Bound states of a network with nine attractive vertices and four leads

The wires are AB, FH, GI, GJ of length 1; BC, CD, DE, DF, FG, FI, HK of length 2. Half-infinite leads start at B, C, E and J. A continuous ψ has the energy ∫ψ′² + Σαψ(vertex)², with α = −2 at A, C, E, F, G, H, I, J and K; α = 0 at B and D. Count the levels λ = −κ² below the continuum, and bound them.

Bounds on λ and κ are rounded outwards (lower ones down, upper ones up), and for the supersolution κ coth κℓ is rounded down and κ/sinh κℓ up. Percentages and factors come from the printed bounds, and are rounded up.

For given vertex values, named after the vertices, the least energy is approached with ψ linear on the wires and nearly constant on the leads:

−A² + 3B²/2 − C² + 3D²/2 − 3E²/2 + F²/2 + G²/2 − H²/2 − I²/2 − J² − 3K²/2 − 2AB − BC − CD − DE − DF − FG − 2FH − FI − 2GI − 2GJ − HK
= −(A + B)² + (5/2)(B − C/5)² − (11/10)(C + 5D/11)² − (3/2)(E + D/3)² + (125/66)(D − 33F/125)² − (J + G)² − (3/2)(K + H/3)² − (1/3)(H + 3F)² + (421/125)(F − 125G/842 − 125I/842)² + (2401/1684)(G − 1809I/2401)² − (3322/2401)I².

With seven negative squares, there are exactly seven negative levels.

Cutting every wire at its midpoint lowers all levels, and forcing ψ = 0 at a vertex's neighbours raises the lowest. Either way, each attractive vertex is left at the centre of a star, whose κ solves one equation.

vertex | cut star | pinned star
A | κ[tanh(κ/2)] = 2, κ ≤ 2.4 | κ[coth(κ)] = 2, κ ≥ 1.91
C | κ[1 + 2 tanh(κ)] = 2, κ ≤ 0.843 | κ[1 + 2 coth(2κ)] = 2, κ ≥ 0.583
E | κ[1 + tanh(κ)] = 2, κ ≤ 1.109 | κ[1 + coth(2κ)] = 2, κ ≥ 0.98
F | κ[tanh(κ/2) + 3 tanh(κ)] = 2, κ ≤ 0.826 | unbound: Σ1/ℓ = 5/2 ≥ 2
G | κ[2 tanh(κ/2) + tanh(κ)] = 2, κ ≤ 1.107 | unbound: Σ1/ℓ = 5/2 ≥ 2
H, I | κ[tanh(κ/2) + tanh(κ)] = 2, κ ≤ 1.362 | κ[coth(κ) + coth(2κ)] = 2, κ ≥ 0.742
J | κ[1 + tanh(κ/2)] = 2, κ ≤ 1.279 | κ[1 + coth(κ)] = 2, κ ≥ 0.796
K | κ[tanh(κ)] = 2, κ ≤ 2.066 | κ[coth(2κ)] = 2, κ ≥ 1.99

So −5.76 ≤ λ₁ ≤ −3.96.

For given vertex values, the least energy plus κ²∫ψ² is a quadratic form. Its matrix Q has the diagonal α + κ×(leads) + Σκ coth κℓ and the off-diagonals −κ/sinh κℓ. At κ = 2.01, (κ coth κℓ, κ/sinh κℓ) is (2.083, 0.549) for ℓ = 1; (2.011, 0.073) for ℓ = 2. Rounded down and applied to (7, 1, 1, 1, 1, 1, 1, 1, 1, 1, 20), Q gives

A: 0.083×7 − 0.549×1 = 0.032
B: 6.104×1 − 0.549×7 − 0.073×1 = 2.188
C: 4.032×1 − 0.073×(1 + 1) = 3.886
D: 6.033×1 − 0.073×(1 + 1 + 1) = 5.814
E: 2.021×1 − 0.073×1 = 1.948
F: 6.116×1 − 0.073×(1 + 1 + 1) − 0.549×1 = 5.348
G: 4.177×1 − 0.073×1 − 0.549×(1 + 1) = 3.006
H: 2.094×1 − 0.549×1 − 0.073×20 = 0.085
I: 2.094×1 − 0.073×1 − 0.549×1 = 1.472
J: 2.093×1 − 0.549×1 = 1.544
K: 0.011×20 − 0.073×1 = 0.147

Such a positive vector with no negative row (a supersolution) makes Q positive semidefinite, so λ₁ ≥ −4.0401. In general Q has one negative pivot for each level below −κ². Take the pivots from A to K.

At κ = 2.002 they are 0.076, 2.11, 4.01, 6.01, 2.00, 6.09, 4.16, 2.03, 2.01, 2.00, 0.00070, and at 2.001 the negative one is K's −0.00030, so −4.0081 ≤ λ₁ ≤ −4.0040.
At κ = 1.975 they are 0.053, 0.060, 3.83, 5.93, 1.95, 5.98, 4.08, 1.98, 1.95, 1.95, −0.026, and at 1.974 the negative ones are B's −0.050 and K's −0.027, so −3.9007 ≤ λ₂ ≤ −3.8966.
At κ = 1.196 they are −0.563, 4.97, 1.62, 3.62, 0.399, 3.07, 2.07, 0.445, 0.305, −0.00071, 2.86, and at 1.195 the negative ones are A's −0.56, J's −0.0070 and K's −0.50, so −1.4305 ≤ λ₃ ≤ −1.4280.
At κ = 0.995 they are −0.690, 4.39, 1.04, 3.03, 0.0025, 2.12, 1.62, −0.0066, 4.33, 0.115, −5.48, and at 0.994 the negative ones are A's −0.69, H's −0.32, J's −2.1 and K's −0.65, so −0.9901 ≤ λ₄ ≤ −0.9880.
At κ = 0.936 they are −0.724, 4.23, 0.878, 2.85, −0.113, 2.20, 1.49, −0.094, 0.040, −4.08, 0.0041, and at 0.935 the negative ones are A's −0.72, E's −0.12, H's −0.096, J's −5.2 and K's −0.024, so −0.8761 ≤ λ₅ ≤ −0.8742.
At κ = 0.761 they are −0.814, 3.80, 0.403, 2.21, −0.457, 1.65, 1.14, −0.511, −0.650, −0.025, 0.077, and at 0.76 the negative ones are A's −0.81, E's −0.46, H's −0.51, I's −0.65, J's −0.028 and K's −0.033, so −0.5792 ≤ λ₆ ≤ −0.5776.
At κ = 0.628 they are −0.872, 3.50, 0.062, −0.210, 0.090, −3.76, 1.04, 0.092, −1.23, −0.385, −2.28, and at 0.627 the negative ones are A's −0.87, D's −0.32, E's −0.15, H's −0.41, I's −1.1, J's −0.37 and K's −0.84, so −0.3944 ≤ λ₇ ≤ −0.3931.

Against those upper bounds, κ² of the deepest cut stars overstates the binding energies by at most 44%, 9.6%, 30%, 88%, 88%, a factor of 2.2 and a factor of 3.2, and the supersolution, with κ set just above the numerical ground state's, overstates the first by at most 0.91%.